Ground state of a quantum tree with five Dirichlet ends

The wires are AB, BC, BD, CE, FI, HJ, JK, JL, KM, CO, GO, HO, KO of length 1; EF, EG, FH, GO of length 2. On each, the Hamiltonian is −d²/dx². At an end marked O, ψ = 0. At the vertices A to M, ψ is continuous and its outgoing slopes add up to zero. Bound the lowest level λ₁.

Bounds are rounded outwards (lower ones down, upper ones up), and the tabulated energies are rounded up. Gaps come from the printed bounds.

The total length is 21, and cutting AB, BC, BD, FI, JL or KM would isolate a part from O, so rearrangement onto an interval with one free end gives λ₁ ≥ π²/1764 ≥ 0.00559.

The torsion function w solves −w″ = 1. Its vertex values, named after the vertices, obey Σ(own − neighbour's)/ℓ = Σℓ/2, summed over a vertex's wires, of lengths ℓ:

2A − 2B = 1
−2A + 6B − 2C − 2D = 3
−2B + 6C − 2E = 3
−2B + 2D = 1
−2C + 4E − F − G = 5
−E + 4F − H − 2I = 5
−E + 4G = 5
−F + 5H − 2J = 4
−2F + 2I = 1
−2H + 6J − 2K − 2L = 3
−2J + 6K − 2M = 3
−2J + 2L = 1
−2K + 2M = 1

So (A, B, C, D, E, F, G, H, I, J, K, L, M) = (2789, 2624, 1799, 2789, 2278, 2882, 982, 1506, 3047, 1664, 1162, 1829, 1327)/330.

wire | ℓ | w, with x from the first end | maximum | ∫w | ∫w²
AB | 1 | 2789/330 − x²/2 | 8.452 at A | 8.28 | 68.7
BC | 1 | 1312/165 − 2x − x²/2 | 7.952 at B | 6.78 | 46.6
BD | 1 | 1312/165 + x − x²/2 | 8.452 at D | 8.28 | 68.7
CE | 1 | 1799/330 + 322x/165 − x²/2 | 6.903 at E | 6.26 | 39.4
EF | 2 | 1139/165 + 316x/165 − x²/2 | 8.737 at x = 316/165 | 538/33 | 133.5
EG | 2 | 1139/165 − 53x/55 − x²/2 | 6.903 at E | 116/11 | 58.2
FH | 2 | 131/15 − 179x/165 − x²/2 | 131/15 at F | 13.96 | 100.4
FI | 1 | 131/15 + x − x²/2 | 277/30 at I | 136/15 | 82.2
HJ | 1 | 251/55 + 323x/330 − x²/2 | 5.043 at x = 323/330 | 215/44 | 23.9
JK | 1 | 832/165 − 337x/330 − x²/2 | 5.042 at J | 4.37 | 19.2
JL | 1 | 832/165 + x − x²/2 | 5.542 at L | 5.38 | 28.9
KM | 1 | 581/165 + x − x²/2 | 4.021 at M | 3.85 | 14.9
CO | 1 | 1799/330 − 817x/165 − x²/2 | 5.452 at C | 2.81 | 10.4
GO | 2 | 491/165 − 161x/330 − x²/2 | 2.976 at G | 3.64 | 8.2
GO | 1 | 491/165 − 817x/330 − x²/2 | 2.976 at G | 1.57 | 3.2
HO | 1 | 251/55 − 447x/110 − x²/2 | 4.564 at H | 2.37 | 7.3
KO | 1 | 581/165 − 997x/330 − x²/2 | 3.521 at K | 1.84 | 4.4

For a positive function, the least value of −w″/w is a lower bound (Barta), so λ₁ ≥ 1/max w ≥ 0.1083. As a trial state, w gives λ₁ ≤ ∫w/∫w² ≈ 110.2/718.1, at most 0.1535.

Grounding one more vertex (ψ = 0 there) gives a lowest level of at most λ₂. The new torsion function peaks at 8.408 for A, 8.008 for B, 7.243 for C, 8.408 for D, 199/38 for E, 151/22 for F, 196/23 for G, 143/18 for H, 7.453 for I, 8.196 for J, 8.598 for K, 8.478 for L and 8.925 for M. With E grounded it has A = 5, B = 9/2, C = 2, D = 5, F = 90/19, G = 5/4, H = 66/19, I = 199/38, J = 82/19, K = 60/19, L = 183/38, M = 139/38 and peaks at I, so Barta gives λ₂ ≥ 0.190.

With more digits, the energy of w is 110.21/718.07 ≈ 0.15348, and its variance is 21/718.07 − 0.15348² ≈ 0.00569. Temple's bound is 0.15348 − 0.00569/(0.19 − 0.15348), which leaves nothing. Each further step solves −v″ = w and replaces w by v. The table gives its energy and variance, and Temple's bound both with λ₂ ≥ 0.19 and with λ₂ ≥ 0.242, which an exact count of levels proves.

step | upper | variance | lower, with 0.19 | with 0.242 | smaller gap/upper | time so far
1 | 0.1535 | 0.00569 | no bound | 0.0892 | 42% | <1 ms
2 | 0.14662 | 0.000223 | 0.1414 | 0.1442 | 1.7% | 3 ms
3 | 0.14584 | 3.32×10⁻⁵ | 0.14508 | 0.14549 | 0.24% | 5 ms
4 | 0.145678 | 8.0×10⁻⁶ | 0.145497 | 0.145594 | 0.058% | 8 ms